Handy–Bessis bounds for the potential −3/r + 2r + 0.25r² (three dimensions, ℓ = 3)

A particle in three dimensions has H = ½p² + V(r), with V = −3/r + 2r + 0.25r² and ħ = m = 1. Its angular momentum is ℓ = 3. Bound the lowest level of this sector, E₀.

Bounds, including derived ones, are rounded outwards (lower ones down, upper ones up). Widths and widening factors come from the printed numbers.

The reduced radial function u obeys −0.5u″ + Uu = Eu, with U = 6r⁻² − 3r⁻¹ + 2r + 0.25r², and vanishes at the origin like r⁴. The lowest state has no node, so μₜ = ∫rᵗ Gu dr, with G = r⁴, are the moments of a positive measure. For a test function Gh, (H − E)Gh = GR with
  R = −0.5h″ − 4r⁻¹h′ + (0.25r² + 2r − 3r⁻¹ − E)h.
At E = E₀, ∫GRu dr = 0. Taking h = rᵗ gives
  0.25μₜ₊₂ + 2μₜ₊₁ − Eμₜ − 3μₜ₋₁ − 0.5t(t + 7)μₜ₋₂ = 0
With μ₀ = 1, in terms of E, μ₁ and μ₋₁,
  μ₂ = 4E − 8μ₁ + 12μ₋₁
  μ₃ = 12 − 32E + 64μ₁ + 4Eμ₁ − 80μ₋₁
  μ₄ = −60 + 256E + 16E² − 500μ₁ − 64Eμ₁ + 640μ₋₁ + 48Eμ₋₁
  μ₅ = 480 − 1952E − 256E² + 3964μ₁ + 768Eμ₁ + 16E²μ₁ − 4976μ₋₁ − 704Eμ₋₁

Their Hankel matrix must be positive, also when weighted by r⁻¹. For instance,
  μ₂ − μ₁² = 4E − 8μ₁ + 12μ₋₁ − μ₁² ≥ 0
  μ₁μ₃ − μ₂² = −16E² + 12μ₁ + 32Eμ₁ − 96Eμ₋₁ + 4Eμ₁² + 112μ₁μ₋₁ − 144μ₋₁² ≥ 0
Where that fails, some h has R > 0, which the integral above forbids at E₀. At E = 5,
  h = r⁴ − 12r³ + 55r² − 113.9r + 90.4
  h′ = 4r³ − 36r² + 110r − 113.9
  h″ = 12r² − 72r + 110
  R = 0.25r⁶ − r⁵ − 15.25r⁴ + 138.525r³ − 466.2r² + 765.3r − 605.3 + 184.4r⁻¹
R is positive for r > 0, with minimum 0.086 at r ≈ 2.47. As h > 0 too, the local energy E + R/h exceeds E, and E₀ > 5 (Barta).
At E = 6.4,
  h = r⁶ − 17r⁵ + 110r⁴ − 314r³ + 250r² + 532r − 875.4
  h′ = 6r⁵ − 85r⁴ + 440r³ − 942r² + 500r + 532
  h″ = 30r⁴ − 340r³ + 1320r² − 1884r + 500
  R = 0.25r⁸ − 2.25r⁷ − 12.9r⁶ + 247.3r⁵ − 1257.5r⁴ + 2822.6r³ − 2232.85r² − 1195.6r + 1756.56 + 498.2r⁻¹
R is positive for r > 0, with minimum 1.1 at r ≈ 2.26. Here h changes sign at r ≈ 2.92. Kept only where h < 0, so that hR < 0, the test function is a trial state of energy below E, so E₀ < 6.4.
The table has the best bounds found as more moments are used, each with an exactly checked h. Diagonalization guides the search for E. The interval's width is relative to the first excitation energy in this sector, E₁ − E₀ ≈ 2.43.

moments up to | matrix size | E₀ | width | seconds
r² | 2 | none | — | 0.01
r⁴ | 3 | ≥ 2.4 | — | 0.03
r⁶ | 4 | [5.07, 8.8] | 1.5 | 0.04
r⁸ | 5 | [5.50, 6.2] | 0.29 | 0.03
r¹⁰ | 6 | [5.50, 5.613] | 0.047 | 0.04
r¹² | 7 | [5.560, 5.5783] | 0.0075 | 0.05
r¹⁴ | 8 | [5.5731, 5.5770] | 0.0016 | 0.06
r¹⁶ | 9 | [5.57387, 5.57444] | 2.3×10⁻⁴ | 0.07
r²⁰ | 11 | [5.574048, 5.574066] | 7.4×10⁻⁶ | 0.1
r²⁴ | 13 | [5.57405750, 5.57405792] | 1.7×10⁻⁷ | 0.2

With moments up to r¹⁰: leaving out the matrix weighted by r⁻¹ widens the interval to [2.5, 8.0], by a factor of 49. Any positive factor may multiply both the measure and the test function, which changes the recursion. With moments up to r¹⁰, and factors scaled to the diagonalized state's size:

factor | E₀ | width
exp(−r) | [5.5695, 5.589] | 0.0080
exp(−3r) | [5.57373, 5.5759] | 8.9×10⁻⁴
exp(−7r) | [5.52, 5.69] | 0.070
exp(−0.3r²) | [5.5732, 5.57415] | 3.9×10⁻⁴
exp(−0.8r²) | ≤ 5.57421 | —
exp(−2r²) | ≤ 5.84 | —

With the factor exp(−0.3r²),
  R = −0.5h″ + (0.6r − 4r⁻¹)h′ + (0.07r² + 2r + 2.7 − 3r⁻¹ − E)h
  0.07μₜ₊₂ + 2μₜ₊₁ + [0.3(2t + 9) − E]μₜ − 3μₜ₋₁ − 0.5t(t + 7)μₜ₋₂ = 0
At E = 5.555,
  h = r⁴ − 13r³ + 66.3r² − 157.55r + 147.63
  h′ = 4r³ − 39r² + 132.6r − 157.55
  h″ = 12r² − 78r + 132.6
  R = 0.07r⁶ + 1.09r⁵ − 21.814r⁴ + 132.2865r³ − 397.4924r² + 646.63525r − 545.53365 + 187.31r⁻¹
R is positive for r > 0, with minimum 0.033 at r ≈ 2.23. Also h > 0, so E₀ > 5.555.
At E = 5.59,
  h = r⁶ − 14r⁵ + 76r⁴ − 180r³ + 67r² + 481r − 676.9
  h′ = 6r⁵ − 70r⁴ + 304r³ − 540r² + 134r + 481
  h″ = 30r⁴ − 280r³ + 912r² − 1080r + 134
  R = 0.07r⁸ + 1.02r⁷ − 21.97r⁶ + 134.86r⁵ − 389.55r⁴ + 555.87r³ − 330.613r² + 43.71r − 89.759 + 106.7r⁻¹
R is positive for r > 0, with minimum 0.018 at r ≈ 2.42. Here h changes sign at r ≈ 3.51, so E₀ < 5.59.

moments up to | E₀ with this factor | width | seconds
r² | none | — | 0.01
r⁴ | [4.5, 7.2] | 1.1 | 0.03
r⁶ | [5.560, 5.75] | 0.078 | 0.03
r⁸ | [5.560, 5.586] | 0.011 | 0.04
r¹⁰ | [5.5732, 5.57415] | 3.9×10⁻⁴ | 0.04
r¹² | [5.57400, 5.57415] | 6.2×10⁻⁵ | 0.05
r¹⁴ | [5.57405743, 5.5740620] | 1.9×10⁻⁶ | 0.06
r¹⁶ | [5.57405744, 5.57405793] | 2.0×10⁻⁷ | 0.07

Together, these bounds put E₀ in [5.57405750, 5.57405792]. E₀ is concave in the coefficient of r² in V, with slope ⟨r²⟩. The same method gives E₀ ≥ 5.4519915 at 0.21 and E₀ ≥ 5.6928629 at 0.29. The chords to E₀ ≤ 5.57405792 at 0.25 put ⟨r²⟩ in [2.970, 3.052], and diagonalization gives 3.010.

Perturbation theory about the Coulomb potential −12/r, whose lowest state is r⁴ exp(−3r), multiplies that state by 1 + h₁ + h₂ + …, with
  h₁ = (162r − 29r² − 2r³)/72
  h₂ = (1075390r² − 408680r³ + 11565r⁴ + 5328r⁵ + 180r⁶)/466560
Its partial sums, of the terms as rounded, compare with the best bounds on E₀ as follows.

order | energy term | sum | (sum − nearer bound)/(E₁ − E₀)
0 and 1 | 5.875 | 5.8750 | 0.12
2 | −2563/5184 ≈ −0.4944 | 5.3806 | −0.080
3 | ≈ 0.3046 | 5.6852 | 0.046
4 | ≈ −0.1603 | 5.5249 | −0.020
5 | ≈ 0.0651 | 5.5900 | 0.0066
6 | ≈ −0.0391 | 5.5509 | −0.0095

Let E* be the lowest level for ℓ = 4. With test functions r⁵ exp(−0.3r²) h,
  R = −0.5h″ + (0.6r − 5r⁻¹)h′ + (0.07r² + 2r + 3.3 − 3r⁻¹ − E)h
  0.07μₜ₊₂ + 2μₜ₊₁ + [0.3(2t + 11) − E]μₜ − 3μₜ₋₁ − 0.5t(t + 9)μₜ₋₂ = 0
  μ₂ = (−330 + 100E − 200μ₁ + 300μ₋₁)/7
  μ₃ = (68100 − 20000E + 37270μ₁ + 700Eμ₁ − 56500μ₋₁)/49
  μ₄ = (−12526600 + 3454000E + 70000E² − 6809300μ₁ − 280000Eμ₁ + 10355000μ₋₁ + 210000Eμ₋₁)/343
At E = 7.044,
  h = r⁴ − 15r³ + 86.5r² − 228.35r + 234.1
  h′ = 4r³ − 45r² + 173r − 228.35
  h″ = 12r² − 90r + 173
  R = 0.07r⁶ + 0.95r⁵ − 25.289r⁴ + 183.1755r³ − 641.369r² + 1196.6324r − 1142.9204 + 439.45r⁻¹
R is positive for r > 0, with minimum 0.013 at r ≈ 2.50. Also h > 0, so E* > 7.044.
At E = 7.077,
  h = r⁶ − 15r⁵ + 88.5r⁴ − 238r³ + 175r² + 464.4r − 808.8
  h′ = 6r⁵ − 75r⁴ + 354r³ − 714r² + 350r + 464.4
  h″ = 30r⁴ − 300r³ + 1062r² − 1428r + 350
  R = 0.07r⁸ + 0.95r⁷ − 23.982r⁶ + 168.995r⁵ − 585.6145r⁴ + 1112.534r³ − 1165.791r² + 666.0012r − 263.3624 + 104.4r⁻¹
R is positive for r > 0, with minimum 0.061 at r ≈ 2.54. Here h changes sign at r ≈ 3.69, so E* < 7.077.
Moments up to r¹⁶ put E* in [7.06194161, 7.06194214], and E* − E₀ in [1.48788369, 1.48788464].